Ground-state bootstrap of two planar rotors with chiral coupling

The angles φⱼ have period 2π, and nⱼ = −i ∂/∂φⱼ has no cut-off. H = n₁² + n₂² + V, with
  V = 0.5 sin(φ₁ − φ₂) − cos 3φ₁ − cos 3φ₂.
Bound the ground energy E₀ on both sides.

Bounds are rounded outwards (lower ones down, upper ones up). Gaps and growth factors come from the printed numbers, and keep two significant digits.

The ground state is invariant under (φ₁, φ₂) → (−φ₂, −φ₁). For an angle θ, write i[H, θ] = 2κm with [θ, m] = i, and V′ = i[m, V]. The stationarity of m sin tθ is the recursion 2κt⟨m cos tθ m⟩ = ⟨V′ sin tθ⟩ − ½κt³⟨cos tθ⟩. For instance, at t = 1:
  θ = 3φ₁: κ = 9, m = (1/3)n₁, V′ = (cos(φ₁ − φ₂) + 6 sin 3φ₁)/6
    ⟨m cos θ m⟩ = (6 − 54⟨cos 3φ₁⟩ + ⟨sin(2φ₁ + φ₂)⟩ + ⟨sin(4φ₁ − φ₂)⟩ − 6⟨cos 6φ₁⟩)/216
  θ = φ₁ − φ₂: κ = 2, m = 0.5n₁ − 0.5n₂, V′ = 0.5 cos(φ₁ − φ₂) + 1.5 sin 3φ₁ − 1.5 sin 3φ₂
    ⟨m cos θ m⟩ = (−4⟨cos(φ₁ − φ₂)⟩ + 3⟨cos(2φ₁ + φ₂)⟩ + 3⟨cos(φ₁ + 2φ₂)⟩ + ⟨sin(2φ₁ − 2φ₂)⟩ − 3⟨cos(4φ₁ − φ₂)⟩ − 3⟨cos(φ₁ − 4φ₂)⟩)/16

For a real periodic F, H is the local energy ε = (H exp F)/exp F plus a positive form in the operators ∂ⱼ − ∂ⱼF. Take
  F = −0.14 sin(φ₁ − φ₂) + 0.1 cos 3φ₁ + 0.1 cos 3φ₂
  ∂₁F = −0.14 cos(φ₁ − φ₂) − 0.3 sin 3φ₁
  ∂₂F = 0.14 cos(φ₁ − φ₂) − 0.3 sin 3φ₂
  ε = −0.1096 + 0.22 sin(φ₁ − φ₂) − 0.1 cos 3φ₁ − 0.042 sin(2φ₁ + φ₂) + 0.042 sin(φ₁ + 2φ₂) − 0.1 cos 3φ₂ − 0.0196 cos(2φ₁ − 2φ₂) − 0.042 sin(4φ₁ − φ₂) − 0.042 sin(φ₁ − 4φ₂) + 0.045 cos 6φ₁ + 0.045 cos 6φ₂
A sum of squares proves ε ≥ −0.49, so E₀ ≥ −0.49.

At level L, an operator O combines products of up to L of V's exponentials, and of up to L − 1 with one nⱼ. Every state has ⟨O†O⟩ ≥ 0, and the ground state is stationary and has ⟨O†[H, O]⟩ ≥ 0 too. The least and greatest ⟨H⟩ that they allow bound E₀, by exactly checked semidefinite duals. The gap is from the lower bound to the best trial energy, relative to the energy gained from V, −E₀ ≈ 0.173.

L | operators | lower, from ⟨O†O⟩ alone | lower | upper | gap | seconds
1 | 9 | −0.450 | −0.233 | none | 0.35 | 0.05
2 | 39 | −0.1756 | −0.17318 | 3.330 | 6.6×10⁻⁴ | 0.5
3 | 105 | −0.1730731 | −0.173065901 | 1.643 | 1.7×10⁻⁸ | 14

Trial states give E₀ ≤ −0.110 (a product state) and E₀ ≤ −0.173065898 (all |nⱼ| ≤ 15). With constraints left out at level 2:

restriction | lower | distance from the best trial energy grows by
no exponential multiplies an nⱼ | −0.1764 | ×29
only multiples of one term's angle | −0.1782 | ×45
⟨O†[H, O]⟩ ≥ 0 only at level 1, stationarity kept | −0.17406 | ×8.7
no product of two exponentials | −0.1820 | ×78
no new operator uses 3φ₁ or 3φ₂ | −0.200 | ×240

The constraints bound other means too. The last two columns are uncertified.

mean of | certified at level 2, with ⟨H⟩ ≤ the trial energy | an optimum of ⟨O†O⟩ ≥ 0 at level 1 | product state
sin(φ₁ − φ₂) | [−0.253, −0.242] | −0.53 | 0 within 10⁻⁴
cos 3φ₁ | [0.1111, 0.1126] | 0.26 | 0.11
n₁² | [0.0856, 0.0890] | 0.17 | 0.055
n₁n₂ | [−0.0303, −0.0279] | −0.028 | 0 within 10⁻⁴
cos(φ₁ − φ₂) | [−0.0072, 0.0022] | 0 within 10⁻⁴ | 0 within 10⁻⁴

Second-order perturbation theory gives −0.173611, which is provably too low.